Zero-point energy of ⁶⁹Ga²⁸Si from local energies

The ⁴Σ⁻ state of ⁶⁹Ga²⁸Si, not rotating and with electron spin ignored, is modelled in cm⁻¹ on the whole line by

H = −1.432 d²/dx² + V, V = 17120y² + 300y³ + 2100y⁴, y = 1 − e⁻ˣ < 1.

Here x = 1.3(r − 2.419) for a bond length r in Å, and the reduced mass 19.9 u gives the kinetic coefficient K = 1.432. V was fitted to CCSD(T)/def2-TZVPP energies from 2.17 to 2.87 Å (rms error 2 cm⁻¹ about its unrounded minimum) and made to keep a single well outside that range; the rounded numbers define H.

Enclose the lowest eigenvalue E₀, and test the spectroscopic formulas for ⁶⁹Ga²⁸Si against it. All claims are about this model, not about experiment.

Bounds, including any figure marked "at least", are rounded outwards (lower ones down, upper ones up). Slacks and percentages come from the printed numbers.

Expanding, V = 17120(x² − 0.9825x³ + 0.6797x⁴ + …). Perturbation theory then gives levels Y₀₀ + ωₑ(v + ½) − ωₑxₑ(v + ½)², with ωₑ = 2√(1.432·17120) = 313.150699, ωₑxₑ = 1.131703 and Dunham's constant Y₀₀ = 0.062637.

A Morse curve D(y − η)² has levels (2v + 1)√(KD)(1 − η) − K(v + ½)². With D = 17130 and η = −4.3×10⁻⁵, V minus that curve is about −3.167×10⁻⁵ − 1.473y − 10y² + 300y³ + 2100y⁴, which is at least −0.052 (lowest at y = −0.115). So

E₀ ≥ √(1.432·17130)·1.000043 − 1.432/4 − 0.052 ≥ 156.21.

For A = d/dx + W(y), H = K A†A + U with U = V − KW² + K(1 − y)dW/dy, so E₀ ≥ min U. A linear W repeats the Morse comparison. A term wy² in W would cancel the 300y³ at w ≈ 0.957, and keeps U bounded below for |w| < √(2100/1.432) = 38.3. Take

W = −0.4913 + 109.4y + 0.95y²,
U ≈ 156.3152 − 0.005098y − 20.08y² + 2.344y³ + 2099y⁴.

U has minima 156.2667 at y = −0.070 and 156.2676 at y = 0.069, so E₀ ≥ 156.266. That removes 39% of the Morse bound's slack. It is still 0.088 under the best upper bound below, 156.3544421. In an uncertified grid solution the discarded K⟨A†A⟩ accounts for 0.00013 cm⁻¹, and the rest is the mean of U above the bound.

From above, take φ = exp(−109.01x − 109.5e⁻ˣ). Integrating by parts, 219⟨yⁿ⁺¹⟩ = (0.98 − n)⟨yⁿ⟩ + n⟨yⁿ⁻¹⟩, so ⟨y⟩ = 0.004475, ⟨y²⟩ = 0.00456580138, ⟨y³⟩ = 1.9601×10⁻⁵ and ⟨y⁴⟩ = 6.236443×10⁻⁵. The kinetic energy is 1.432·109.01/2, and

E₀ ≤ ⟨H⟩ ≈ 78.0511600 + 78.1665196 + 0.0058803 + 0.1309653, at most 156.354526.

The local energy Hφ/φ ≈ 156.46 − 3.136y − 50.04y² + 300y³ + 2100y⁴ has variance σ² = 0.077115. Also V ≥ 17170(y + 0.0001)² − 1, which puts E₁ above 466.2. Temple's inequality, E₀ ≥ ⟨H⟩ − σ²/(E₁ − ⟨H⟩), then lowers ⟨H⟩ by 0.077115/(466.2 − 156.354526) ≈ 0.0002489, to E₀ ≥ 156.354276.

Now multiply φ by a polynomial F(y). Any positive ψ gives Barta's bound E₀ ≥ min Hψ/ψ, which is the factorization with W = −ψ′/ψ; a linear program chooses F for it. Temple's bound uses the F of lowest energy (Ritz's). Each slack is the distance below 156.3544421, relative to the anharmonic shift |E₀ − ωₑ/2| = 0.221.

degree ≤ | Barta | slack | Temple | slack | Ritz (upper) | time
0 | 155.82 | 242% | 156.354276 | 0.075% | 156.354526 | 100 ms
2 | 156.23 | 56% | 156.35427 | 0.078% | 156.354519 | 400 ms
4 | 156.254 | 45% | 156.3544388 | 0.0015% | 156.3544429 | 400 ms
6 | 156.3505 | 1.8% | 156.3544420 | 4.5×10⁻⁵% | 156.3544421 | 700 ms
8 | 156.35433 | 0.051% | 156.3544420 | 4.5×10⁻⁵% | 156.3544421 | 1.3 s

Barta's certificate for degree ≤ 6 is F = 1 + 0.001845y + 0.03825y² − 0.275y³ − 1.894y⁴ − 1.23y⁵ + 2.36y⁶. Its local energy dips to 156.35065 at y = −0.134, 156.35053 at y = −0.011 and 156.35054 at y = 0.101, while φ has an rms width of 0.067 in y. Sturm's theorem shows that neither F nor (H − 156.3505)(Fφ)/φ has a root with y ≤ 1.

Barta's bound passes Temple's for φ alone at degree 8. For ⁶⁹Ga²⁸Si the best enclosure is 156.3544420 ≤ E₀ ≤ 156.3544421 cm⁻¹. Hence ωₑ/2 = 156.575 is too high by at least 0.22, ωₑ/2 − ωₑxₑ/4 = 156.2924 is too low by at least 0.062 and ωₑ/2 − ωₑxₑ/4 + Y₀₀ = 156.355061 is too high by at least 0.00061.

Gaps and ratios use the printed bounds unless stated. Intermediate decimals and uncertified values are each rounded from full precision. The final lower bound is the table's at degree 6, and the worked certificates are lower rungs.